Temple and Schur bounds for Fe₅ as a 5-site fragment of the honeycomb lattice

All 5 sites are Fe³⁺ (s = 5/2). H = Σ J Sᵢ·Sⱼ over 4 bonds (model values, cm⁻¹):
J = 10 on 1–3, 2–4, 3–4, 3–5
Bound E(S), the lowest energy of total spin S, and find the ground state's spin.

Bounds are rounded outwards (lower ones down, upper ones up), and the squared elements w and the terms of Schur's sum are rounded up. Errors and differences come from the printed numbers.

With S(…) summing spins, H is H₀ = 10 S(1,4,5)·S₃ plus V = 10 S₂·S₄. If S(1,5), S(1,4,5) and S(1,3,4,5) have spins a, b and c, H₀ has Kambe's levels ε = −5 b(b+1) + 5 c(c+1) − 43.75. Also 10 S₂·S₄ ≥ −10×(5/2)×(5/2 + 1) = −87.5.

By Weyl, a sector's nth level is at least its nth ε − 87.5; ρ is this bound for n = 2. Its first Kambe state has ⟨H⟩ = η ≥ E, where each bond of V adds J × projection factors × the dot product of the groups it joins. V's squared elements w to other states follow from 6j symbols, and only nonzero ones are listed. Temple gives E ≥ η − Σw/(ρ − η) if η < ρ. The Schur complement gives E ≥ L if L < ρ and Σ w/(ε − 87.5 − L) ≤ η − L.

S = 5/2, 111 multiplets: (a, b, c) = (5, 15/2, 5) at ε = −212.5, (4, 13/2, 4) at −187.5, (5, 13/2, 4) at −187.5, (3, 11/2, 3) at −162.5, …
  η = −212.5 + 10×(17/36)×(−15) = −850/3, between −283.334 and −283.333, and ρ = −275.
  To (5, 13/2, 4) at −187.5: w = 10²×50/21 < 238.1
  To (5, 13/2, 5) at −137.5: w = 10²×50/63 < 79.37
  Temple: E ≥ −283.334 − 317.47/8.333 ≥ −321.44, worse than Weyl's −300.
  Schur: L = −295.87 works, as 238.1/20.87 + 79.37/70.87 ≤ 11.409 + 1.12 = 12.529 ≤ 12.536.

S = 7/2, 120 multiplets: (a, b, c) = (5, 15/2, 5) at ε = −212.5, (4, 13/2, 4) at −187.5, (5, 13/2, 4) at −187.5, (3, 11/2, 3) at −162.5, …
  η = −212.5 + 10×(17/36)×(−23/2) = −9605/36, between −266.806 and −266.805, and ρ = −275.
  To (5, 13/2, 4) at −187.5: w = 10²×384/77 < 498.8
  To (5, 15/2, 6) at −152.5: w = 10²×2975/5184 < 57.39
  To (5, 13/2, 5) at −137.5: w = 10²×529/1134 < 46.65
  To (5, 13/2, 6) at −77.5: w = 10²×25/7128 < 0.3508
  Temple fails, as η ≥ ρ.
  Schur: L = −294.34 works, as 498.8/19.34 + 57.39/54.34 + 46.65/69.34 + 0.3508/129.34 ≤ 25.792 + 1.057 + 0.673 + 0.003 = 27.525 ≤ 27.534.

S = 3/2, 84 multiplets: (a, b, c) = (4, 13/2, 4) at ε = −187.5, (5, 13/2, 4) at −187.5, (3, 11/2, 3) at −162.5, (4, 11/2, 3) at −162.5, …
  η = −187.5 + 10×(15/26)×(−25/2) = −3375/13, between −259.616 and −259.615. The lowest ε is degenerate, so Weyl's E ≥ −275 stands.

S = 9/2, 115 multiplets: (a, b, c) = (5, 15/2, 5) at ε = −212.5, (4, 13/2, 4) at −187.5, (5, 13/2, 4) at −187.5, (3, 11/2, 3) at −162.5, …
  η = −212.5 + 10×(17/36)×(−7) = −2210/9, between −245.556 and −245.555, and ρ = −275.
  To (5, 13/2, 4) at −187.5: w = 10²×78/11 < 709.1
  To (5, 15/2, 6) at −152.5: w = 10²×1190/1053 < 113.1
  To (5, 13/2, 5) at −137.5: w = 10²×14/81 < 17.29
  To (5, 13/2, 6) at −77.5: w = 10²×80/11583 < 0.6907
  Temple fails, as η ≥ ρ.
  Schur: L = −291.37 works, as 709.1/16.37 + 113.1/51.37 + 17.29/66.37 + 0.6907/126.37 ≤ 43.318 + 2.202 + 0.261 + 0.006 = 45.787 ≤ 45.814.

Diagonalization certifies −288.667 ≤ E(5/2) ≤ −288.666. Errors from that upper end, relative to η − E ≈ −283.333 + 288.666 = 5.333, with Schur and Ritz keeping the lowest Kambe states exactly:
  Weyl: ≥ −300 (213%)
  Temple: ≥ −321.44 (615%)
  1 state: ≥ −295.87 (135%), ≤ −283.333 (100%)
  3 states: ≥ −290.05 (26%), ≤ −287.46 (23%)
  6 states: ≥ −288.98 (5.9%), ≤ −288.00 (12%)
  12 states: ≥ −288.77 (2.0%), ≤ −288.51 (2.9%)
  20 states: ≥ −288.686 (0.38%), ≤ −288.639 (0.51%)
Second-order perturbation theory, −283.333 − 238.1/25 − 79.37/75 ≈ −293.92, is too low by 98.5% of η − E.

For other spins Weyl gives E(11/2) ≥ −300 from (5, 15/2, 5), E(13/2) ≥ −300 from (5, 15/2, 5), E(15/2) ≥ −300 from (5, 15/2, 5), E(1/2) ≥ −250 from (3, 11/2, 3), and no less for the rest. Schur improves that to E(11/2) ≥ −287.08, E(13/2) ≥ −281.6 and E(15/2) ≥ −241.4. That leaves S = 5/2, 7/2 and 9/2 open. With every sector diagonalized, E(5/2) ≤ −288.666 and any other spin has E ≥ −277.837, so 5/2 is lowest, by at least 10.829 cm⁻¹.